Which excitation classes a density-matrix bound needs: PS₂⁺, (8e, 8o)

The model geometry is linear, with these bond lengths in Å: each P–S 1.85. H is the Coulomb Hamiltonian of 8 electrons in the 8 natural orbitals of a ¹Ag CASSCF/cc-pVDZ solution, with 19 inner orbitals (6 ag, 1 b₂g, 1 b₃g, 5 b₁u, 3 b₂u, 3 b₃u) kept full. This finite model is defined by its integrals in double precision, and its lower bounds say nothing about the continuum.

Orbitals (D2h labels; main atomic weights):
1 (ag): nonbonding σ; S 3s 34%, S 3p 33%, P 3s 30%
2 (b₁u): σ(P–S); S 3p 64%, P 3p 24%
3 (b₂g), 4 (b₃g): nonbonding π; S 3p 97%
5 (b₂u), 6 (b₃u): π*(P–S); P 3p 50%, S 3p 46%
7 (ag): σ*(P–S); S 3p 56%, P 3s 34%
8 (b₁u): σ*(P–S); S 3p 28%, P 3p 26%, non-valence 35%

The determinant Φ with occupations |22220000⟩ lies at −1135.4813 hartree. E is H's lowest singlet eigenvalue, in millihartree (mEh) from there, and −E will be called the correlation energy. If operators are sorted by whether each index is filled or empty in Φ, which classes tighten the lower bound?

Energy bounds are rounded outwards (lower ones down, upper ones up). The gaps and percentages that follow come from the printed numbers.

⟨H⟩ is linear in the one- and two-electron density matrices (the moments), so its minimum under conditions that every state obeys is a lower bound, here certified in interval arithmetic. The minimizing moments are called the optimum. With annihilators a, occupations n = a†a and their total N, ⟨B†B⟩ ≥ 0 for any linear combination B of monomials aa (D), a†a† (Q) or a†a (G). For aaa (T1) or a†aa (T2), the three-electron terms cancel in ⟨B†B + BB†⟩ ≥ 0. The moments are spin-invariant, and obey the sum rules ⟨X(N − 8)⟩ = ⟨XS_z⟩ = 0 for X = 1 or a†a.

Full CI (264 ¹Ag functions) gives a state Ψ with the leading weights |22220000⟩ 0.921, |22111100⟩ 0.016, |22202000⟩ 0.010, |22020200⟩ 0.010, |21211010⟩ 0.010, |21120110⟩ 0.010 and occupations 1.982, 1.959, 1.947, 1.947, 0.056, 0.056, 0.043, 0.010. Ψ proves E ≤ −83.707 and is numerically exact, so a lower bound's gap to that is its own slack. DQG gives E ≥ −95.49 in 0.1 s, a gap of 11.783 mEh, or 14% of the correlation energy.

Write o for an annihilator on the filled orbitals 1, 2, 3 and 4, and v for one on the empty 5, 6, 7 and 8. The column Φ has ⟨B†B⟩, or ⟨B†B + BB†⟩, in Φ for a monomial B on distinct spin orbitals. Moments are uncertified. Barring one class of monomials from the B of DQG gives:
class | monomials | Φ | E ≥ without it | factor on the gap
oo (D) | C(8,2) = 28 | 1 | −99.24 | ×1.32
ov (D) | 8×8 = 64 | 0 | −96.39 | ×1.08
vv (D) | C(8,2) = 28 | 0 | −99.31 | ×1.32
o†o† (Q) | C(8,2) = 28 | 0 | −103.64 | ×1.69
o†v† (Q) | 8×8 = 64 | 0 | −96.73 | ×1.11
v†v† (Q) | C(8,2) = 28 | 1 | −103.56 | ×1.68
o†o (G) | 8×8 = 64 | 0 | −155.5 | ×6.09
o†v (G) | 8×8 = 64 | 0 | −586 | ×42.6
v†o (G) | 8×8 = 64 | 1 | −521 | ×37.1
v†v (G) | 8×8 = 64 | 0 | −153.9 | ×5.96

Without vv, the optimum violates D, for example on orbitals 3 [nonbonding π], 6 [π*(P–S)] and 8 [σ*(P–S)]. Take B₁ = a₃↓a₃↑, B₂ = a₆↓a₆↑ and B₃ = a₈↓a₈↑.
rounded mean of | Ψ | optimum
B₁†B₁ = n₃↑n₃↓ | 0.959 | 0.957
B₂†B₂ = n₆↑n₆↓ | 0.014 | 0.014
B₃†B₃ = n₈↑n₈↓ | 0.002 | 0.003
B₁†B₂ = a†₃↑a†₃↓a₆↓a₆↑ | −0.105 | −0.115
B₁†B₃ = a†₃↑a†₃↓a₈↓a₈↑ | −0.009 | −0.056
B₂†B₃ = a†₆↑a†₆↓a₈↓a₈↑ | 0.002 | −0.005
For B = B₁ + 4B₂ + 4B₃, the last column gives ⟨B†B⟩ = 0.957 + 16×0.014 + 16×0.003 − 8×0.115 − 8×0.056 − 32×0.005 = −0.299, against 0.367 in Ψ.

Without o†o†, the optimum violates Q, for example on orbitals 1 [nonbonding σ], 3 [nonbonding π] and 6 [π*(P–S)]. Take B₁ = a†₆↑a†₆↓, B₂ = a†₃↑a†₃↓ and B₃ = a†₁↑a†₁↓.
rounded mean of | Ψ | optimum
B₁†B₁ = (1−n₆↑)(1−n₆↓) = 1 − n₆↑ − n₆↓ + n₆↑n₆↓ | 0.958 | 0.957
B₂†B₂ = (1−n₃↑)(1−n₃↓) = 1 − n₃↑ − n₃↓ + n₃↑n₃↓ | 0.012 | 0.015
B₃†B₃ = (1−n₁↑)(1−n₁↓) = 1 − n₁↑ − n₁↓ + n₁↑n₁↓ | 0.005 | 0.012
B₁†B₂ = a₆↓a₆↑a†₃↑a†₃↓ = a†₃↑a†₃↓a₆↓a₆↑ | −0.105 | −0.122
B₁†B₃ = a₆↓a₆↑a†₁↑a†₁↓ = a†₁↑a†₁↓a₆↓a₆↑ | −0.036 | −0.108
B₂†B₃ = a₃↓a₃↑a†₁↑a†₁↓ = a†₁↑a†₁↓a₃↓a₃↑ | 0.005 | −0.003
For B = B₁ + 3B₂ + 3B₃, the last column gives ⟨B†B⟩ = 0.957 + 9×0.015 + 9×0.012 − 6×0.122 − 6×0.108 − 18×0.003 = −0.234, against 0.355 in Ψ.

Without o†v, the optimum violates G, for example on orbitals 3, 4 [nonbonding π] and 5, 6 [π*(P–S)]. Take B₁ = a†₅↑a₄↑, B₂ = a†₃↑a₆↑ and B₃ = a†₃↓a₆↓.
rounded mean of | Ψ | optimum
B₁†B₁ = n₄↑(1−n₅↑) = n₄↑ − n₄↑n₅↑ | 0.971 | 0.793
B₂†B₂ = (1−n₃↑)n₆↑ = n₆↑ − n₃↑n₆↑ | 0.026 | 0.198
B₃†B₃ = (1−n₃↓)n₆↓ = n₆↓ − n₃↓n₆↓ | 0.026 | 0.198
B₁†B₂ = a†₄↑a₅↑a†₃↑a₆↑ = −a†₃↑a†₄↑a₆↑a₅↑ | −0.054 | −0.399
B₁†B₃ = a†₄↑a₅↑a†₃↓a₆↓ = −a†₃↓a†₄↑a₆↓a₅↑ | −0.074 | −0.398
B₂†B₃ = a†₆↑a₃↑a†₃↓a₆↓ = −a†₃↓a†₆↑a₆↓a₃↑ | 0.013 | −0.002
For B = B₁ + B₂ + B₃, the last column gives ⟨B†B⟩ = 0.793 + 0.198 + 0.198 − 2×0.399 − 2×0.398 − 2×0.002 = −0.409, against 0.793 in Ψ.

Now add one three-index class to DQG. An eigenvalue is the least value of a condition's mean square over B with coefficients of norm 1, here at the DQG optimum (– if above −10⁻⁵).
class | monomials | Φ | eigenvalue | E ≥ | gap closed
ooo (T1) | C(8,3) = 56 | 1 | – | −95.49 | 0%
oov (T1) | C(8,2)×8 = 224 | 0 | −0.0097 | −92.44 | 26%
ovv (T1) | 8×C(8,2) = 224 | 0 | −0.0072 | −92.85 | 22%
vvv (T1) | C(8,3) = 56 | 1 | – | −95.49 | 0%
o†oo (T2) | 8×C(8,2) = 224 | 0 | −0.0064 | −94.90 | 5.0%
o†ov (T2) | 8×8×8 = 512 | 0 | −0.0097 | −91.68 | 32%
o†vv (T2) | 8×C(8,2) = 224 | 1 | – | −95.49 | 0%
v†oo (T2) | 8×C(8,2) = 224 | 1 | – | −95.49 | 0%
v†ov (T2) | 8×8×8 = 512 | 0 | −0.0062 | −92.60 | 25%
v†vv (T2) | 8×C(8,2) = 224 | 0 | −0.00028 | −95.49 | 0%

Within o†ov, the DQG optimum violates T2, for example on orbitals 1 [nonbonding σ], 3 [nonbonding π] and 5 [π*(P–S)]. Take B₁ = a†₃↑a₅↑a₁↑ and B₂ = a†₃↓a₅↓a₁↑ (braces are anticommutators).
rounded mean of | Ψ | DQG
{B₁†, B₁} = n₁↑(1−n₃↑)n₅↑ + (1−n₁↑)n₃↑(1−n₅↑) = n₃↑ − n₁↑n₃↑ + n₁↑n₅↑ − n₃↑n₅↑ | 0.0113 | 0.0015
{B₂†, B₂} = n₁↑(1−n₃↓)n₅↓ + (1−n₁↑)n₃↓(1−n₅↓) | 0.0114 | 0.0013
{B₁†, B₂} = −[n₁↑ + (1−n₁↑)]a†₃↓a†₅↑a₅↓a₃↑ = −a†₃↓a†₅↑a₅↓a₃↑ | −0.0021 | −0.0053
In the last column the cross term's size exceeds the Cauchy–Schwarz limit √(0.0015×0.0013) = 0.0014. For B = B₁ + B₂, ⟨B†B + BB†⟩ = 0.0015 + 0.0013 − 2×0.0053 = −0.0078, against 0.0185 in Ψ. Alone, this 2×2 block gives E ≥ −95.40, closing 0.8% of the gap.

Two classes in the same B also bring their cross terms. The best six of the 21 pairs within T1 or T2:
pair | their separate shares | E ≥ | gap closed
o†oo with v†ov | 5.0% and 25% | −89.74 | 49%
o†ov with v†ov | 32% and 25% | −89.80 | 48%
o†ov with v†vv | 32% and 0% | −90.14 | 45%
o†ov with v†oo | 32% and 0% | −90.23 | 45%
oov with ovv | 26% and 22% | −90.60 | 42%
o†vv with v†ov | 0% and 25% | −90.77 | 40%

Across o†oo and v†ov, the DQG optimum violates T2, for example on orbitals 3, 4 [nonbonding π] and 6 [π*(P–S)]. Take B₁ = a†₄↓a₄↑a₃↑ and B₂ = a†₆↓a₆↑a₃↑.
rounded mean of | Ψ | DQG
{B₁†, B₁} = n₃↑n₄↑(1−n₄↓) + (1−n₃↑)(1−n₄↑)n₄↓ = n₄↓ + n₃↑n₄↑ − n₃↑n₄↓ − n₄↑n₄↓ | 0.0113 | 0.0081
{B₂†, B₂} = n₃↑n₆↑(1−n₆↓) + (1−n₃↑)(1−n₆↑)n₆↓ | 0.0009 | −0.0001
{B₁†, B₂} = [n₃↑ + (1−n₃↑)]a†₄↑a†₆↓a₆↑a₄↓ = a†₄↑a†₆↓a₆↑a₄↓ | 0.0021 | 0.0053
The last column's −0.0001 for B₂ is already impossible, and the cross term makes it worse. For B = B₁ − 2B₂, ⟨B†B + BB†⟩ = 0.0081 − 4×0.0001 − 4×0.0053 = −0.0135, against 0.0065 in Ψ. Alone, this 2×2 block gives E ≥ −95.42, closing 0.6% of the gap.

Across o†ov and v†ov, the DQG optimum violates T2, for example on orbitals 1 [nonbonding σ], 3 [nonbonding π], 6 [π*(P–S)] and 7 [σ*(P–S)]. Take B₁ = a†₁↓a₆↓a₃↑ and B₂ = a†₇↑a₆↑a₃↑.
rounded mean of | Ψ | DQG
{B₁†, B₁} = (1−n₁↓)n₃↑n₆↓ + n₁↓(1−n₃↑)(1−n₆↓) = n₁↓ − n₁↓n₃↑ − n₁↓n₆↓ + n₃↑n₆↓ | 0.0156 | 0.0147
{B₂†, B₂} = n₃↑n₆↑(1−n₇↑) + (1−n₃↑)(1−n₆↑)n₇↑ | 0.0025 | −0.0001
{B₁†, B₂} = [n₃↑ + (1−n₃↑)]a†₆↓a†₇↑a₆↑a₁↓ = a†₆↓a†₇↑a₆↑a₁↓ | −0.0002 | −0.0033
The last column's −0.0001 for B₂ is already impossible, and the cross term makes it worse. For B = B₁ + 3B₂, ⟨B†B + BB†⟩ = 0.0147 − 9×0.0001 − 6×0.0033 = −0.0060, against 0.0369 in Ψ. Alone, this 2×2 block gains next to nothing.

From the best pair, classes are added according to the eigenvalue that they expose at the last optimum.
added | eigenvalue | spin-adapted operators | E ≥ | gap over −E | DQG gap closed | seconds
o†oo, v†ov | −0.010 | 280 | −89.74 | 7.2% | 49% | 0.2
o†ov | −0.0055 | 472 | −88.38 | 5.6% | 60% | 0.5
o†vv | −0.0032 | 560 | −85.94 | 2.7% | 81% | 0.4
v†vv | −0.0017 | 648 | −84.845 | 1.4% | 90% | 0.7
oov | −0.00019 | 736 | −84.832 | 1.3% | 90% | 0.9
v†oo | −0.00017 | 824 | −84.280 | 0.68% | 95% | 1
ooo, ovv, vvv | not calculated | 960 | −84.280 | 0.68% | 95% | 1.1

With 29% of the operators, o†oo and v†ov bring 51% of what all of T1 and T2 bring.